Temple's inequality by Wick ordering in two dimensions

A particle in two dimensions has H = −∇² + V with V = x⁴/10 + y⁴/4 + x²y/2 + 4x² + y² (ħ²/2m = 1). E₀ is its lowest energy. Enclose E₀ from the mean and variance of H in a Gaussian.

Bounds are rounded outwards (lower ones down, upper ones up), and energy variances are rounded up. Gaps and percentages come from the rounded numbers as printed.

The ground state is unchanged by every reversal of coordinates that keeps V; let E₁ be the next such level. With V₀ = 25x²/9 + 16y²/9,
  V − V₀ = (1/10)(x² − 5y²/4 + 85/36)² + (3/32)(y² − 1)² + (1/4)(xy + x)² + x²/2 − 211/324
V₀'s first such excited state is the one that grows as y times its Gaussian, at 5/3 + 4/3 + 8/3 = 17/3, so E₁ ≥ 17/3 − 211/324 > 5 = ρ. If E₁ ≥ ρ, then (H − E₀)(H − ρ) ≥ 0, so a state of mean energy η < ρ and variance σ² gives Temple's bounds η − σ²/(ρ − η) ≤ E₀ ≤ η.

If a Gaussian φ² gives x the variance α, the Wick powers :x²: = x² − α, :x³: = x³ − 3αx and :x⁴: = x⁴ − 6αx² + 3α² are orthogonal, with ⟨(:xⁿ:)²⟩ = n!αⁿ. Mixed powers are their products. In them, the constant term of Hφ/φ is η and the rest gives σ².

Take φ = e^(−x² − 3y²/4), with variances (1/4, 1/3). Then
  Hφ/φ = x⁴/10 + y⁴/4 + x²y/2 − 5y²/4 + 7/2
    = (1/10):x⁴: + (1/4):y⁴: + (1/2):x²y: + (3/20):x²: − (3/4):y²: + (1/8):y: + 1529/480
  σ² = (1/10)²(3/32) + (1/4)²(8/27) + (1/2)²(1/24) + (3/20)²(1/8) + (3/4)²(2/9) + (1/8)²(1/3) ≤ 0.163
with 77% of that from :y²:. So η = 1529/480 and E₀ ≥ 1529/480 − 0.163/(5 − 1529/480) > 3.095.

Take φ = e^(−x² − 5y²/8), with variances (1/4, 2/5). Then
  Hφ/φ = x⁴/10 + y⁴/4 + x²y/2 − 9y²/16 + 13/4
    = (1/10):x⁴: + (1/4):y⁴: + (1/2):x²y: + (3/20):x²: + (3/80):y²: + (1/8):y: + 2531/800
  σ² = (1/10)²(3/32) + (1/4)²(384/625) + (1/2)²(1/20) + (3/20)²(1/8) + (3/80)²(8/25) + (1/8)²(2/5) ≤ 0.0614
with 63% of that from :y⁴:. So η = 2531/800 and E₀ ≥ 2531/800 − 0.0614/(5 − 2531/800) > 3.130.

So 3.130 ≤ E₀ ≤ 3.164, a gap of 1.1% of the zero-point energy. Numerically (uncertified) E₀ ≈ 3.1567. On the same scale the lower bounds 3.095 and 3.130 miss it by 2.0% and 0.85%, and the upper bounds 3.186 and 3.164 by 0.93% and 0.23%.